# Second-order perturbation theory made rigorous with dressed annihilators: 4 electrons in 4 orbitals of the cation FC1=[C+]N1S

The cation C₂HFNS⁺ (SMILES FC1=[C+]N1S, with its heavy atoms numbered from the left). Bond lengths in Å: C2–C3 1.37; C3–N 1.42; C2–N 1.35. We keep 4 electrons in 4 localized RHF/6-31G orbitals, and freeze the other 40. Filled in the mean field: 1 = σ(C2–N), 2 = π(C2–C3–N). Empty: 3 = π*(C2–N), 4 = σ*(C2–N).

H = Σ h_pq E_pq + ½ Σ (pq|rs) (E_pq E_rs − δ_qr E_ps), where E_pq = a†_p↑ a_q↑ + a†_p↓ a_q↓. It is defined by these rounded integrals, in millihartree, with h_pq = h_qp and (pq|rs) = (qp|rs) = (rs|pq). Any others are zero.
h11 = −3217, h22 = −2373, h33 = −1888, h44 = −1857, h14 = 153, h23 = 124
(11|11) = 757, (11|22) = 532, (11|33) = 496, (11|44) = 673, (22|22) = 482, (22|33) = 445, (22|44) = 498, (33|33) = 482, (33|44) = 515, (44|44) = 675
(12|12) = 55, (13|13) = 20, (14|14) = 151, (23|23) = 118, (24|24) = 22, (34|34) = 35
(11|14) = −67, (11|23) = −44, (22|14) = −46, (22|23) = −47, (33|14) = 11, (33|23) = 21, (44|14) = −8, (44|23) = 2
(12|13) = −11, (12|24) = −7, (12|34) = 36, (13|24) = 20, (13|34) = 2, (14|23) = 102, (24|34) = 4

Proved bounds are rounded outwards, and the gaps between them come from the printed numbers. Means, estimates and other approximate numbers below are rounded one at a time, so a list of them can miss its exact total in the last digit, and one that shows as zero may just be small.

The aim is to bound the lowest energy E of 4 electrons from below. The plan, which follows Hastings, is to square operators that annihilate the ground state to first order in the repulsion. Write E12 for E_pq with p = 1 and q = 2, n1 = E11, T12 = E12 + E21, a1 = a_1↑ and |A|² = A†A.

## Normal order about the mean field

The mean-field determinant Φ = |2200⟩ has the energy −7923, which is worked out below. Let i and j run over its filled orbitals and a and b over its empty ones, and count holes and excited electrons by x1 = 2 − n1, x2 = 2 − n2, x3 = n3 and x4 = n4. Then
H = −7923 + F + V + V† + W,
where V = ½ Σ (ia|jb) E_ai E_bj excites two electrons:
V = 10 E31² + 20 E31E42 + 75.5 E41² + 102 E41E32 + 59 E32² + 11 E42²
W is the rest of the repulsion, written with operators X_pq (p ≤ q) that give zero on Φ: the de-excitations E_ia, the T_ij and T_ab, and δn_p, which is n_p less its value in Φ. It is Σ (pq|rs) X_pq† X_rs, with a factor ½ on each term in which neither X is a de-excitation. That leaves a one-electron operator F. It is the Fock operator, measured from Φ,
1451 x1 + 882 x2 − 144 x3 + 312 x4 + T14
less the self-repulsion that W gives to a single hole or excited electron, which is ½ Σ_k (ik|kj) or ½ Σ_c (ac|cb), summed over the orbitals on its own side:
F = 1045 x1 + 613.5 x2 − 402.5 x3 − 43 x4 + T14

## A trial state

H is small enough to diagonalize numerically, so we use the ground state and its energy to choose a short trial state, allowing up to seven configurations and 26 determinants in all. For an upper bound, mix these configurations, where |2↑↓0⟩ means a†_1↑ a†_1↓ a†_2↑ a†_3↓ acting on the vacuum, and so on:
φ1 = |2200⟩
φ2 = |↑↑↓↓⟩ − 2|↑↓↑↓⟩ + |↑↓↓↑⟩ + |↓↑↑↓⟩ − 2|↓↑↓↑⟩ + |↓↓↑↑⟩
φ3 = |2020⟩
φ4 = |0202⟩
φ5 = |2↑↓0⟩ − |2↓↑0⟩
φ6 = |0022⟩
φ7 = |2002⟩
The determinant |2200⟩ has the energy −2·3217 − 2·2373 + 757 + 482 + 4·532 − 2·55 = −7923. By the Slater–Condon rules, the lower triangle of ⟨φi|H + 7923|φj⟩ is
φ1: 0
φ2: 612, 22614
φ3: 118, 396, 896
φ4: 151, 396, 0, 2568
φ5: 0, 348, 136, 0, 1058
φ6: 0, 612, 151, 118, 0, 3580
φ7: 22, −216, 35, 55, 8, 20, 1597
Take ψ = 200 φ1 − 5 φ2 − 24 φ3 − 11 φ4 + 4 φ5 + 2 φ6 − 2 φ7. Then ⟨ψ|H + 7923|ψ⟩ = −1541178 and ⟨ψ|ψ⟩ = 41037, so E ≤ −7923 − 1541178/41037 ≤ −7960.5.

For comparison, second-order perturbation theory lowers the energy by Σ (ia|jb)(2 (ia|jb) − (ib|ja))/(ε_a + ε_b − ε_i − ε_j). With the diagonal of the Fock matrix as ε, and one term for each set of orbitals, that is 400/2614 + 35056/2501 + 22801/3526 + 13924/1476 + 484/2388 ≈ 30.3. It is an estimate, and not a bound in either direction.

## Dropping the rest of the repulsion

W gives zero on Φ, so dropping it costs nothing at first order. But it has to be nonnegative, and the factor ½, or the rounding of the integrals, can spoil that. Add a little of some |X|², and pay for that out of F, using |E_ia|² ≤ x_i + x_a, δn_p² ≤ 2 x_p, and T_pq² ≤ 2 x_p + 2 x_q for two filled or two empty orbitals. Where W has some to spare, it can give to F instead, because an integer q has q² ≥ ±q. We tune these amounts numerically for the best bound, together with the weights of the squares in the next section.

Since the δn add up to zero, δn4 can be eliminated, and an exact Cholesky factorization of the coefficients then shows that
W + 3 δn3² + |E13|² − 11 δn1² − 5 δn4² ≥ 0.
The terms after W are at most −10 x1 + 7 x3 − 5 x4, which comes out of F.

## Dressing the annihilators

To first order the ground state is (1 − ½ Σ t_iajb E_ai E_bj) Φ, for some amplitudes t. To that order it is annihilated by a_a + θ_a and by a_i† + θ_i, where
θ_a = Σ t_iajb a_i E_bj (summed over i, j, b) and θ_i = −Σ t_iajb a_a† E_bj (summed over a, j, b).
Square each of these with a weight w_p, and add its partner w_p |θ_p†|², and the same for spin down. The squares contain w_p x_p, which comes out of F. Their cross terms add up to exactly V + V† if
t_iajb = (ia|jb)/(w_i + w_a + w_j + w_b).
What remains is the anticommutator w_p (θ†θ + θθ†), in which the partner has cancelled the terms with six fermion operators. To bound it, expand θ = Σ c_m m, where each m is a different product of three operators that create holes or excited electrons. Each m†m + mm† is at most 1. If m and m′ have no factor in common, m† anticommutes with m′. If they share one or two factors, their cross terms are at most ½ |c c′| or |c c′| times the number of holes and excited electrons in the spin orbitals that they don't share.

The constants add up to the second-order formula with w_a in place of ε_a and −w_i in place of ε_i, so the weights should be as large as F allows. Its coefficients of x, after paying for W, are (1055, 613.5, −409.5, −38). There are as many holes as excited electrons, so a chemical potential can move any amount from one side to the other. Only the sums w_i + w_a matter, and the tightest limit is about w2 + w3 ≤ 204. It can be worth exceeding a limit, but then the leftover one-electron operator goes negative, and that is paid for below. To avoid that, some must also be kept back for the cross terms, and a term b T_pq between two filled or two empty orbitals needs the amounts kept back from them to have a product of about b² or more. We alternate between tuning and adjusting what is kept back for the cross terms, and stop after three adjustments. Tuning the weights numerically, together with the changes to W, gives
w1 = 518, w2 = 78, w3 = 78, w4 = 455
The second-order formula then gives 400/1192 + 35056/1129 + 22801/1946 + 13924/312 + 484/1066 ≈ 88.2.
With Σ for the sum over the two spins, and rounding up,
θ1 = −(20/1192) a3†E31 − (20/1129) a3†E42 − (151/1946) a4†E41 − (102/1129) a4†E32
518 Σ (θ1†θ1 + θ1θ1†) ≤ 20.8 + 4.5 x1 + 8.5 x2 + 9.4 x3 + 6.6 x4
θ2 = −(102/1129) a3†E41 − (118/312) a3†E32 − (20/1129) a4†E31 − (22/1066) a4†E42
78 Σ (θ2†θ2 + θ2θ2†) ≤ 24.6 + 3.5 x1 + 2.9 x2 + 3.7 x3 + 4.1 x4
θ3 = (20/1192) a1E31 + (20/1129) a1E42 + (102/1129) a2E41 + (118/312) a2E32
78 Σ (θ3†θ3 + θ3θ3†) ≤ 24.6 + 4 x1 + 3.6 x2 + 2.8 x3 + 3.4 x4
θ4 = (151/1946) a1E41 + (102/1129) a1E32 + (20/1129) a2E31 + (22/1066) a2E42
455 Σ (θ4†θ4 + θ4θ4†) ≤ 18.4 + 6.1 x1 + 8.5 x2 + 7.7 x3 + 4.1 x4

Subtracting all this leaves the one-electron operator
518.9 x1 + 512 x2 − 511.1 x3 − 511.2 x4 + T14
It is zero in Φ. Filling the lowest eigenvectors of its matrix, with their eigenvalues bounded in exact arithmetic, shows that it is never below −0.3. Hence
E ≥ −7923 − 20.8 − 24.6 − 24.6 − 18.4 − 0.3 = −8011.7

The lower bound is at most 51.2 below the upper bound. Evaluating each nonnegative part in ψ shows where that slack lies.

| part | slack |
| --- | --- |
| the squares of the dressed operators | 30.7 |
| their partners | 1.1 |
| the bounds on the anticommutators | 2.8 |
| the dropped W, and the bounds on the terms added to it | 16.1 |
| the leftover one-electron operator | 0.4 |
| rounding of the total and of the rows above | 0.1 |

We also tried keeping parts of |E14|² and |E23|² back from W and dressing them too, but that didn't raise the bound, so we stay with the simpler proof. For such a try we roughly estimate each de-excitation's gain, and take up to four, in the order of their orbitals, from those whose estimates are over 8% of the largest.

## Result

So −8011.7 ≤ E ≤ −7960.5 is proved for this Hamiltonian. The window is 51.2 millihartree wide, against the 37.5 by which the upper bound lies below the mean-field determinant. Diagonalizing in floating point gives E ≈ −7961.4, which isn't part of the proof.

# The same method for 6 electrons in 5 orbitals of the cyanomethyl anion with the three bonds at C3 in one plane

The cyanomethyl anion (C₂H₂N⁻, SMILES N#C[CH2-], with its heavy atoms numbered from the left), with the three bonds at C3 in one plane. Bond lengths in Å: C2–C3 1.35; C3–H5 1.09. We keep 6 electrons in 5 localized RHF/cc-pVDZ orbitals, and freeze the other 16. Filled in the mean field: 1 = σ(C2–C3), 2 = σ(C3–H5), 3 = π(C2–C3). Empty: 4 = σ*(C3–H5), 5 = σ*(C2–C3).

H = Σ h_pq E_pq + ½ Σ (pq|rs) (E_pq E_rs − δ_qr E_ps), where E_pq = a†_p↑ a_q↑ + a†_p↓ a_q↓. It is defined by these rounded integrals, in millihartree, with h_pq = h_qp and (pq|rs) = (qp|rs) = (rs|pq). Any others are zero.
h11 = −3076, h22 = −2690, h33 = −2298, h44 = −1877, h55 = −1874, h12 = −140, h13 = −8, h14 = −31, h15 = 213, h23 = −1, h24 = −340, h25 = 68, h34 = 1, h35 = −3, h45 = 45
(11|11) = 746, (11|22) = 391, (11|33) = 486, (11|44) = 415, (11|55) = 688, (22|22) = 675, (22|33) = 421, (22|44) = 631, (22|55) = 429, (33|33) = 472, (33|44) = 429, (33|55) = 493, (44|44) = 640, (44|55) = 457, (55|55) = 694
(12|12) = 13, (13|13) = 56, (14|14) = 18, (15|15) = 145, (23|23) = 30, (24|24) = 150, (25|25) = 21, (34|34) = 20, (35|35) = 28, (45|45) = 26
(11|12) = 2, (11|13) = 1, (11|14) = −10, (11|15) = 22, (11|24) = 97, (11|25) = −36, (11|34) = −1, (11|35) = −2, (11|45) = −4, (22|12) = 21, (22|13) = 2, (22|14) = 29, (22|15) = −77, (22|23) = −1, (22|24) = 3, (22|25) = 2, (22|35) = 2, (22|45) = −8, (33|12) = 10, (33|13) = 3, (33|14) = 2, (33|15) = −54, (33|23) = 1, (33|24) = 89, (33|25) = −11, (33|35) = 1, (33|45) = 4, (44|12) = 15, (44|13) = 3, (44|14) = 21, (44|15) = −90, (44|23) = −1, (44|24) = 7, (44|25) = 3, (44|35) = 2, (44|45) = −1, (55|12) = 3, (55|14) = −8, (55|15) = −4, (55|24) = 113, (55|25) = −26, (55|34) = −1, (55|45) = 4
(12|14) = 13, (12|15) = −13, (12|24) = 9, (12|25) = −11, (12|45) = −13, (13|15) = −3, (13|23) = 18, (13|24) = 1, (13|25) = 1, (13|34) = 12, (13|35) = −18, (13|45) = 1, (14|15) = −6, (14|24) = −3, (14|25) = −11, (14|45) = −18, (15|24) = −36, (15|25) = −7, (15|35) = −3, (15|45) = −8, (23|25) = 1, (23|34) = 20, (23|35) = −12, (24|25) = −6, (24|34) = −1, (24|35) = 1, (24|45) = 9, (25|45) = 19, (34|35) = −9

The aim is to bound the lowest energy E of 6 electrons from below.

## Normal order about the mean field

The mean-field determinant Φ = |22200⟩ has the energy −9241, which is worked out below. Let i and j run over its filled orbitals and a and b over its empty ones, and count holes and excited electrons by x1 = 2 − n1, x2 = 2 − n2, x3 = 2 − n3, x4 = n4 and x5 = n5. Then
H = −9241 + F + V + V† + W,
where V = ½ Σ (ia|jb) E_ai E_bj excites two electrons:
V = 9 E41² − 6 E41E51 − 3 E41E42 − 11 E41E52 + 72.5 E51² − 36 E51E42 − 7 E51E52 − 3 E51E53 + 75 E42² − 6 E42E52 − E42E43 + E42E53 + 10.5 E52² + 10 E43² − 9 E43E53 + 14 E53²
W is the rest of the repulsion, written with operators X_pq (p ≤ q) that give zero on Φ: the de-excitations E_ia, the T_ij and T_ab, and δn_p, which is n_p less its value in Φ. That leaves a one-electron operator F. It is the Fock operator, measured from Φ,
645 x1 + 434 x2 + 98 x3 + 885 x4 + 1152 x5 − 115 T12 + 2 T15 − T23 + 2 T24 + T25 − T34 + 50 T45
less the self-repulsion that W gives to a single hole or excited electron, which is ½ Σ_k (ik|kj) or ½ Σ_c (ac|cb), summed over the orbitals on its own side:
F = 237.5 x1 + 75 x2 − 181 x3 + 552 x4 + 792 x5 − 94.5 T12 + 2 T13 + 2 T15 − T23 + 2 T24 + T25 − T34 + 48.5 T45

## A trial state

H is small enough to diagonalize numerically, so we use the ground state and its energy to choose a short trial state, allowing up to seven configurations and 26 determinants in all. For an upper bound, mix these configurations, where |220↑↓⟩ means a†_1↑ a†_1↓ a†_2↑ a†_2↓ a†_4↑ a†_5↓ acting on the vacuum, and so on:
φ1 = |22200⟩
φ2 = |20220⟩
φ3 = |02202⟩
φ4 = |↑↑2↓↓⟩ − 2|↑↓2↑↓⟩ + |↑↓2↓↑⟩ + |↓↑2↑↓⟩ − 2|↓↑2↓↑⟩ + |↓↓2↑↑⟩
φ5 = |22002⟩
φ6 = |22020⟩
φ7 = |220↑↓⟩ − |220↓↑⟩
The determinant |22200⟩ has the energy −2·3076 − 2·2690 − 2·2298 + 746 + 675 + 472 + 4·391 + 4·486 + 4·421 − 2·13 − 2·56 − 2·30 = −9241. By the Slater–Condon rules, the lower triangle of ⟨φi|H + 9241|φj⟩ is
φ1: 0
φ2: 150, 1729
φ3: 145, 0, 2572
φ4: −216, −138, −138, 27156
φ5: 28, 0, 56, 0, 1750
φ6: 20, 30, 0, 0, 26, 1402
φ7: −18, 0, 0, 108, 74, 64, 2784
Take ψ = 500 φ1 − 42 φ2 − 28 φ3 + 4 φ4 − 7 φ5 − 6 φ6 + 3 φ7. Then ⟨ψ|H + 9241|ψ⟩ = −5818106 and ⟨ψ|ψ⟩ = 252843, so E ≤ −9241 − 5818106/252843 ≤ −9264.0.

For comparison, second-order perturbation theory lowers the energy by Σ (ia|jb)(2 (ia|jb) − (ib|ja))/(ε_a + ε_b − ε_i − ε_j). With the diagonal of the Fock matrix as ε, and one term for each set of orbitals, that is 324/3060 + 72/3327 + 18/2849 + 4084/3116 + 21025/3594 + 98/3383 + 18/3047 + 22500/2638 + 72/2905 + 2/2302 + 4/2569 + 441/3172 + 400/1966 + 162/2233 + 784/2500 ≈ 16.6.

## Dropping the rest of the repulsion

W gives zero on Φ, so dropping it costs nothing at first order. But it has to be nonnegative, and the factor ½, or the rounding of the integrals, can spoil that. Here |E14|² has the coefficient 18, T45² has 13 and each of their cross terms −18, whose square is more than the product. Add a little of some |X|², and pay for that out of F, using |E_ia|² ≤ x_i + x_a, δn_p² ≤ 2 x_p, and T_pq² ≤ 2 x_p + 2 x_q for two filled or two empty orbitals. Where W has some to spare, it can give to F instead, because an integer q has q² ≥ ±q.

Since the δn add up to zero, δn5 can be eliminated, and an exact Cholesky factorization of the coefficients then shows that
W + 3 δn4² + 4 T12² + 17|E14|² + 3 T23² + 17|E25|² + 8|E34|² + 6 T45² − 17 δn1² − 20 δn2² ≥ 0.
The terms after W are at most 8 x1 + 11 x2 + 14 x3 + 43 x4 + 29 x5, which comes out of F.

## Dressing the annihilators

The constants add up to the second-order formula with w_a in place of ε_a and −w_i in place of ε_i, so the weights should be as large as F allows. Its coefficients of x, after paying for W, are (229.5, 64, −195, 509, 763). Only the sums w_i + w_a matter, and the tightest limit is about w3 + w4 ≤ 314. It can be worth exceeding a limit, but then the leftover one-electron operator goes negative, and that is paid for below. Tuning the weights numerically, together with the changes to W, gives
w1 = 399, w2 = 330, w3 = 122, w4 = 122, w5 = 339
The second-order formula then gives 324/1042 + 72/1259 + 18/973 + 4084/1190 + 21025/1476 + 98/1407 + 18/1199 + 22500/904 + 72/1121 + 2/696 + 4/913 + 441/1338 + 400/488 + 162/705 + 784/922 ≈ 45.3.
With Σ for the sum over the two spins, and rounding up,
θ1 = −(18/1042) a4†E41 + (6/1259) a4†E51 + (3/973) a4†E42 + (11/1190) a4†E52 + (6/1259) a5†E41 − (145/1476) a5†E51 + (36/1190) a5†E42 + (7/1407) a5†E52 + (3/1199) a5†E53
399 Σ (θ1†θ1 + θ1θ1†) ≤ 9.2 + 1.9 x1 + 2.2 x2 + 0.2 x3 + 3.2 x4 + 3 x5
θ2 = (3/973) a4†E41 + (36/1190) a4†E51 − (150/904) a4†E42 + (6/1121) a4†E52 + (1/696) a4†E43 − (1/913) a4†E53 + (11/1190) a5†E41 + (7/1407) a5†E51 + (6/1121) a5†E42 − (21/1338) a5†E52
330 Σ (θ2†θ2 + θ2θ2†) ≤ 19.4 + 2.6 x1 + 2.3 x2 + 0.2 x3 + 3.8 x4 + 4 x5
θ3 = (1/696) a4†E42 − (20/488) a4†E43 + (9/705) a4†E53 + (3/1199) a5†E51 − (1/913) a5†E42 + (9/705) a5†E43 − (28/922) a5†E53
122 Σ (θ3†θ3 + θ3θ3†) ≤ 0.8 + 0.1 x1 + 0.1 x2 + 0.1 x3 + 0.5 x4 + 0.5 x5
θ4 = (18/1042) a1E41 − (6/1259) a1E51 − (3/973) a1E42 − (11/1190) a1E52 − (3/973) a2E41 − (36/1190) a2E51 + (150/904) a2E42 − (6/1121) a2E52 − (1/696) a2E43 + (1/913) a2E53 − (1/696) a3E42 + (20/488) a3E43 − (9/705) a3E53
122 Σ (θ4†θ4 + θ4θ4†) ≤ 7.7 + 1.6 x1 + 2.3 x2 + 1.2 x3 + x4 + 1.1 x5
θ5 = −(6/1259) a1E41 + (145/1476) a1E51 − (36/1190) a1E42 − (7/1407) a1E52 − (3/1199) a1E53 − (11/1190) a2E41 − (7/1407) a2E51 − (6/1121) a2E42 + (21/1338) a2E52 − (3/1199) a3E51 + (1/913) a3E42 − (9/705) a3E43 + (28/922) a3E53
339 Σ (θ5†θ5 + θ5θ5†) ≤ 8.6 + 4 x1 + 3.1 x2 + 1.9 x3 + 2.1 x4 + 1.7 x5

Subtracting all this leaves the one-electron operator
−179.7 x1 − 276 x2 − 320.6 x3 + 376.4 x4 + 413.7 x5 − 94.5 T12 + 2 T13 + 2 T15 − T23 + 2 T24 + T25 − T34 + 48.5 T45
It is zero in Φ. Filling the lowest eigenvectors of its matrix, with their eigenvalues bounded in exact arithmetic, shows that it is never below −0.7. Hence
E ≥ −9241 − 9.2 − 19.4 − 0.8 − 7.7 − 8.6 − 0.7 = −9287.4

The lower bound is at most 23.4 below the upper bound.

| part | slack |
| --- | --- |
| the squares of the dressed operators | 11.3 |
| their partners | 0.3 |
| the bounds on the anticommutators | 0.8 |
| the dropped W, and the bounds on the terms added to it | 7.2 |
| the leftover one-electron operator | 3.8 |

We also tried keeping parts of |E15|² and |E24|² back from W and dressing them too, but that raised the bound by only about 0.8, so we stay with the simpler proof.

## Result

So −9287.4 ≤ E ≤ −9264.0 is proved for this Hamiltonian. The window is 23.4 millihartree wide, against the 23 by which the upper bound lies below the mean-field determinant. Diagonalizing in floating point gives E ≈ −9264.8, which isn't part of the proof.

# The same method for 6 electrons in 5 orbitals of the cyanomethyl anion with the three bonds at C3 each 32° out of plane

The cyanomethyl anion (C₂H₂N⁻, SMILES N#C[CH2-], with its heavy atoms numbered from the left), with the three bonds at C3 each 32° out of plane. Bond lengths in Å: C2–C3 1.35; C3–H5 1.09. We keep 6 electrons in 5 localized RHF/cc-pVDZ orbitals, and freeze the other 16. Filled in the mean field: 1 = σ(C2–C3), 2 = σ(C3–H5), 3 = sp(C3). Empty: 4 = σ*(C3–H5), 5 = σ*(C2–C3). Only the repulsion integrals that round to at least 10 millihartree in size are kept, and the mean field of the others is included in h.

H = Σ h_pq E_pq + ½ Σ (pq|rs) (E_pq E_rs − δ_qr E_ps), where E_pq = a†_p↑ a_q↑ + a†_p↓ a_q↓. It is defined by these rounded integrals, in millihartree, with h_pq = h_qp and (pq|rs) = (qp|rs) = (rs|pq). Any others are zero.
h11 = −3069, h22 = −2690, h33 = −2345, h44 = −1919, h55 = −1883, h12 = −192, h13 = −65, h14 = −70, h15 = 223, h23 = −66, h24 = −318, h25 = 98, h34 = −20, h35 = 52, h45 = −3
(11|11) = 751, (11|22) = 426, (11|33) = 440, (11|44) = 435, (11|55) = 679, (22|22) = 652, (22|33) = 410, (22|44) = 609, (22|55) = 450, (33|33) = 548, (33|44) = 440, (33|55) = 476, (44|44) = 620, (44|55) = 471, (55|55) = 679
(12|12) = 22, (13|13) = 33, (14|14) = 18, (15|15) = 143, (23|23) = 25, (24|24) = 147, (25|25) = 20, (34|34) = 33, (35|35) = 35, (45|45) = 25
(11|12) = 12, (11|14) = 18, (11|15) = 28, (11|23) = −21, (11|24) = 86, (11|25) = −31, (11|34) = −22, (11|35) = −50, (11|45) = −14, (22|12) = 34, (22|13) = −14, (22|14) = 26, (22|15) = −65, (22|23) = 19, (22|24) = −12, (22|25) = −25, (22|34) = 38, (22|35) = 13, (22|45) = −19, (33|13) = 28, (33|15) = −75, (33|23) = 21, (33|24) = 98, (33|45) = 19, (44|12) = 23, (44|14) = 19, (44|15) = −85, (44|23) = 15, (44|25) = −16, (44|34) = 29, (44|45) = −11, (55|14) = 14, (55|24) = 106, (55|25) = −24, (55|34) = −12, (55|35) = −33
(12|13) = −10, (12|14) = 16, (12|25) = −14, (12|45) = −16, (13|15) = −22, (13|35) = −14, (14|25) = −14, (14|45) = −19, (15|24) = −39, (15|35) = −11, (23|24) = 14, (23|34) = 22, (23|35) = 11, (25|45) = 19, (34|35) = 13

The aim is to bound the lowest energy E of 6 electrons from below.

## Normal order about the mean field

The mean-field determinant Φ = |22200⟩ has the energy −9313, which is worked out below. Let i and j run over its filled orbitals and a and b over its empty ones, and count holes and excited electrons by x1 = 2 − n1, x2 = 2 − n2, x3 = 2 − n3, x4 = n4 and x5 = n5. Then
H = −9313 + F + V + V† + W,
where V = ½ Σ (ia|jb) E_ai E_bj excites two electrons:
V = 9 E41² − 14 E41E52 + 71.5 E51² − 39 E51E42 − 11 E51E53 + 73.5 E42² + 10 E52² + 16.5 E43² + 13 E43E53 + 17.5 E53²
W is the rest of the repulsion, written with operators X_pq (p ≤ q) that give zero on Φ: the de-excitations E_ia, the T_ij and T_ab, and δn_p, which is n_p less its value in Φ. That leaves a one-electron operator F. It is the Fock operator, measured from Φ,
641 x1 + 413 x2 + 155 x3 + 851 x4 + 1129 x5 − 146 T12 − 65 T13 − T15 − 58 T23 − 2 T34 − 44 T45
less the self-repulsion that W gives to a single hole or excited electron, which is ½ Σ_k (ik|kj) or ½ Σ_c (ac|cb), summed over the orbitals on its own side:
F = 238 x1 + 63.5 x2 − 148 x3 + 528.5 x4 + 777 x5 − 123 T12 − 51 T13 − T15 − 43 T23 − 2 T34 − 38.5 T45

## A trial state

H is small enough to diagonalize numerically, so we use the ground state and its energy to choose a short trial state, allowing up to seven configurations and 26 determinants in all. For an upper bound, mix these configurations, where |220↑↓⟩ means a†_1↑ a†_1↓ a†_2↑ a†_2↓ a†_4↑ a†_5↓ acting on the vacuum, and so on:
φ1 = |22200⟩
φ2 = |20220⟩
φ3 = |02202⟩
φ4 = |↑↑2↓↓⟩ − 2|↑↓2↑↓⟩ + |↑↓2↓↑⟩ + |↓↑2↑↓⟩ − 2|↓↑2↓↑⟩ + |↓↓2↑↑⟩
φ5 = |22020⟩
φ6 = |22002⟩
φ7 = |220↑↓⟩ − |220↓↑⟩
The determinant |22200⟩ has the energy −2·3069 − 2·2690 − 2·2345 + 751 + 652 + 548 + 4·426 + 4·440 + 4·410 − 2·22 − 2·33 − 2·25 = −9313. By the Slater–Condon rules, the lower triangle of ⟨φi|H + 9313|φj⟩ is
φ1: 0
φ2: 147, 1658
φ3: 143, 0, 2540
φ4: −234, −138, −138, 26598
φ5: 33, 25, 0, 0, 1486
φ6: 35, 0, 33, 0, 25, 1961
φ7: 26, 0, 0, 0, −160, −138, 3140
Take ψ = 200 φ1 − 17 φ2 − 11 φ3 + 2 φ4 − 4 φ5 − 3 φ6 − 2 φ7. Then ⟨ψ|H + 9313|ψ⟩ = −967303 and ⟨ψ|ψ⟩ = 40491, so E ≤ −9313 − 967303/40491 ≤ −9336.8.

For comparison, second-order perturbation theory lowers the energy by Σ (ia|jb)(2 (ia|jb) − (ib|ja))/(ε_a + ε_b − ε_i − ε_j). With the diagonal of the Fock matrix as ε, and one term for each set of orbitals, that is 324/2984 + 4684/3034 + 20449/3540 + 242/3054 + 21609/2528 + 400/3084 + 1089/2012 + 338/2290 + 1225/2568 ≈ 17.4.

## Dropping the rest of the repulsion

W gives zero on Φ, so dropping it costs nothing at first order. But it has to be nonnegative, and the factor ½, or the rounding of the integrals, can spoil that. Here |E14|² has the coefficient 18, T45² has 12.5 and each of their cross terms −19, whose square is more than the product. Add a little of some |X|², and pay for that out of F, using |E_ia|² ≤ x_i + x_a, δn_p² ≤ 2 x_p, and T_pq² ≤ 2 x_p + 2 x_q for two filled or two empty orbitals. Where W has some to spare, it can give to F instead, because an integer q has q² ≥ ±q.

Since the δn add up to zero, δn5 can be eliminated, and an exact Cholesky factorization of the coefficients then shows that
W + 16 δn5² + 13 T12² + 5 T13² + 10|E14|² + 70|E15|² + 19|E24|² + 20|E25|² + 27|E34|² + 11|E35|² + 10 T45² − 21 δn1² − 9 δn2² ≥ 0.
The terms after W are at most 95 x1 + 56 x2 + 48 x3 + 76 x4 + 153 x5, which comes out of F.

## Dressing the annihilators

The constants add up to the second-order formula with w_a in place of ε_a and −w_i in place of ε_i, so the weights should be as large as F allows. Its coefficients of x, after paying for W, are (143, 7.5, −196, 452.5, 624). Only the sums w_i + w_a matter, and the tightest limit is about w3 + w4 ≤ 256.5. It can be worth exceeding a limit, but then the leftover one-electron operator goes negative, and that is paid for below. Tuning the weights numerically, together with the changes to W, gives
w1 = 295, w2 = 224, w3 = 87, w4 = 87, w5 = 221
The second-order formula then gives 324/764 + 4684/827 + 20449/1032 + 242/824 + 21609/622 + 400/890 + 1089/348 + 338/482 + 1225/616 ≈ 67.2.
With Σ for the sum over the two spins, and rounding up,
θ1 = −(18/764) a4†E41 + (14/827) a4†E52 − (143/1032) a5†E51 + (39/827) a5†E42 + (11/824) a5†E53
295 Σ (θ1†θ1 + θ1θ1†) ≤ 13.8 + 2.9 x1 + 3.1 x2 + 0.8 x3 + 4.1 x4 + 3.8 x5
θ2 = (39/827) a4†E51 − (147/622) a4†E42 + (14/827) a5†E41 − (20/890) a5†E52
224 Σ (θ2†θ2 + θ2θ2†) ≤ 26.8 + 3.2 x1 + 2.8 x2 + 4.3 x4 + 4.5 x5
θ3 = −(33/348) a4†E43 − (13/482) a4†E53 + (11/824) a5†E51 − (13/482) a5†E43 − (35/616) a5†E53
87 Σ (θ3†θ3 + θ3θ3†) ≤ 2.5 + 0.1 x1 + 0.1 x3 + 1.3 x4 + 1.3 x5
θ4 = (18/764) a1E41 − (14/827) a1E52 − (39/827) a2E51 + (147/622) a2E42 + (33/348) a3E43 + (13/482) a3E53
87 Σ (θ4†θ4 + θ4θ4†) ≤ 12.2 + 2.1 x1 + 3.7 x2 + 2.3 x3 + 1.3 x4 + 1.5 x5
θ5 = (143/1032) a1E51 − (39/827) a1E42 − (11/824) a1E53 − (14/827) a2E41 + (20/890) a2E52 − (11/824) a3E51 + (13/482) a3E43 + (35/616) a3E53
221 Σ (θ5†θ5 + θ5θ5†) ≤ 12.2 + 6 x1 + 3.7 x2 + 3.9 x3 + 2.7 x4 + 2.3 x5

Subtracting all this leaves the one-electron operator
−166.3 x1 − 229.8 x2 − 290.1 x3 + 351.8 x4 + 389.6 x5 − 123 T12 − 51 T13 − T15 − 43 T23 − 2 T34 − 38.5 T45
It is zero in Φ. Filling the lowest eigenvectors of its matrix, with their eigenvalues bounded in exact arithmetic, shows that it is never below −0.6. Hence
E ≥ −9313 − 13.8 − 26.8 − 2.5 − 12.2 − 12.2 − 0.6 = −9381.1

The lower bound is at most 44.3 below the upper bound.

| part | slack |
| --- | --- |
| the squares of the dressed operators | 27.9 |
| their partners | 0.4 |
| the bounds on the anticommutators | 1.0 |
| the dropped W, and the bounds on the terms added to it | 10.7 |
| the leftover one-electron operator | 4.2 |
| rounding of the total and of the rows above | 0.1 |

We also tried keeping parts of |E15|² and |E24|² back from W and dressing them too, but tuning showed that little or nothing is worth keeping, so we stay with the simpler proof.

## Result

So −9381.1 ≤ E ≤ −9336.8 is proved for this Hamiltonian. The window is 44.3 millihartree wide, against the 23.8 by which the upper bound lies below the mean-field determinant. Diagonalizing in floating point gives E ≈ −9337.9, which isn't part of the proof.